A particle in a wavy disc with the harmonics 2 and 3

A hard wall follows (1.5ρ cos t, ρ sin t), with ρ = 1 − 0.1 cos 2t + 0.05 cos 3t. Bound the lowest eigenvalue λ of the continuum −∇² inside.

Bounds, including those on the sums u and v, are rounded outwards (lower ones down, upper ones up). Percentages come from the printed bounds.

The area is 1.509375π, so Faber–Krahn gives λ ≥ 3.831. In polar coordinates, these two sums solve −∇²ψ = k²ψ exactly, for k = 1.97 and 2:

u = J₀(1.97r) − 0.06 J₁(1.97r) cos θ + 0.31 J₂(1.97r) cos 2θ + 0.25 J₃(1.97r) cos 3θ − 0.07 J₄(1.97r) cos 4θ + 0.48 J₅(1.97r) cos 5θ
v = J₀(2r) − 0.03 J₁(2r) cos θ + 0.28 J₂(2r) cos 2θ + 0.26 J₃(2r) cos 3θ − 0.1 J₄(2r) cos 4θ + 0.45 J₅(2r) cos 5θ

Along the part of the wall that symmetry doesn't repeat, with each term rounded to four decimals and left out if that gives zero:

t | r, θ | u on the wall | v on the wall
0° | 1.425, 0.0° | −0.1880 − 0.0244 + 0.1482 + 0.0685 − 0.0075 + 0.0156 = 0.0124 | −0.2051 − 0.0118 + 0.1346 + 0.0733 − 0.0113 + 0.0156 = −0.0047
15° | 1.396, 10.1° | −0.1645 − 0.0251 + 0.1379 + 0.0568 − 0.0054 + 0.0090 = 0.0087 | −0.1821 − 0.0122 + 0.1253 + 0.0609 − 0.0080 + 0.0091 = −0.0070
30° | 1.322, 21.1° | −0.0992 − 0.0263 + 0.1057 + 0.0267 − 0.0006 − 0.0030 = 0.0033 | −0.1176 − 0.0128 + 0.0964 + 0.0286 − 0.0009 − 0.0030 = −0.0093
45° | 1.230, 33.7° | −0.0091 − 0.0257 + 0.0518 − 0.0097 + 0.0033 − 0.0080 = 0.0026 | −0.0280 − 0.0127 + 0.0474 − 0.0104 + 0.0049 − 0.0080 = −0.0068
60° | 1.146, 49.1° | 0.0790 − 0.0215 − 0.0180 − 0.0363 + 0.0035 − 0.0024 = 0.0043 | 0.0602 − 0.0106 − 0.0165 − 0.0390 + 0.0053 − 0.0025 = −0.0031
75° | 1.094, 68.1° | 0.1350 − 0.0126 − 0.0864 − 0.0353 − 0.0001 + 0.0045 = 0.0051 | 0.1166 − 0.0062 − 0.0794 − 0.0380 − 0.0002 + 0.0045 = −0.0027
90° | 1.100, 90.0° | 0.1288 − 0.1204 − 0.0032 = 0.0052 | 0.1104 − 0.1106 − 0.0048 = −0.0050
105° | 1.168, 111.9° | 0.0550 + 0.0121 − 0.0927 + 0.0410 − 0.0002 − 0.0061 = 0.0091 | 0.0362 + 0.0060 − 0.0849 + 0.0442 − 0.0002 − 0.0061 = −0.0048
120° | 1.260, 130.9° | −0.0397 + 0.0197 − 0.0196 + 0.0449 + 0.0048 + 0.0038 = 0.0139 | −0.0585 + 0.0097 − 0.0180 + 0.0482 + 0.0073 + 0.0038 = −0.0075
135° | 1.320, 146.3° | −0.0968 + 0.0235 + 0.0547 + 0.0113 + 0.0041 + 0.0109 = 0.0077 | −0.1153 + 0.0115 + 0.0499 + 0.0121 + 0.0062 + 0.0109 = −0.0247
150° | 1.322, 158.9° | −0.0992 + 0.0263 + 0.1057 − 0.0267 − 0.0006 + 0.0030 = 0.0085 | −0.1176 + 0.0128 + 0.0964 − 0.0286 − 0.0009 + 0.0030 = −0.0349
165° | 1.292, 169.9° | −0.0709 + 0.0287 + 0.1315 − 0.0486 − 0.0042 − 0.0064 = 0.0301 | −0.0895 + 0.0140 + 0.1201 − 0.0521 − 0.0063 − 0.0065 = −0.0203
180° | 1.275, 180.0° | −0.0542 + 0.0297 + 0.1388 − 0.0547 − 0.0052 − 0.0096 = 0.0448 | −0.0729 + 0.0145 + 0.1268 − 0.0587 − 0.0079 − 0.0096 = −0.0078

A fine grid with a bound on the second derivative proves u ≥ 0.0022 and v ≤ −0.0023 on the whole wall. As v(0) = 1, a nodal domain of v lies inside, so λ ≤ 2² = 4. If u were negative somewhere inside, that nodal domain would have the level 1.97², and so by Faber–Krahn an area of at least 1.490π. For r ≤ 0.15, |Jₘ(x)| ≤ (x/2)ᵐ/m! gives u ≥ J₀(0.2955) − 0.013 > 0. The remaining area 1.486875π is too small. So u is positive, and by Barta λ ≥ 1.97² = 3.8809. Linear programs for the coefficients, which must leave a margin for the gaps in the grid, give:

highest order | lower | upper | gap/upper | time
0 | 2.84 | 4.88 | 42% | 0.2 s
1 | 3.06 | 4.78 | 36% | 0.3 s
2 | 3.62 | 4.31 | 16% | 0.4 s
4 | 3.87 | 4.01 | 3.5% | 0.6 s
7 | 3.925 | 3.956 | 0.78% | 0.9 s
11 | 3.9376 | 3.9437 | 0.15% | 0.9 s
17 | 3.9400 | 3.9413 | 0.033% | 1.3 s

The best lower bound, 3.9400, beats Faber–Krahn by 2.8%.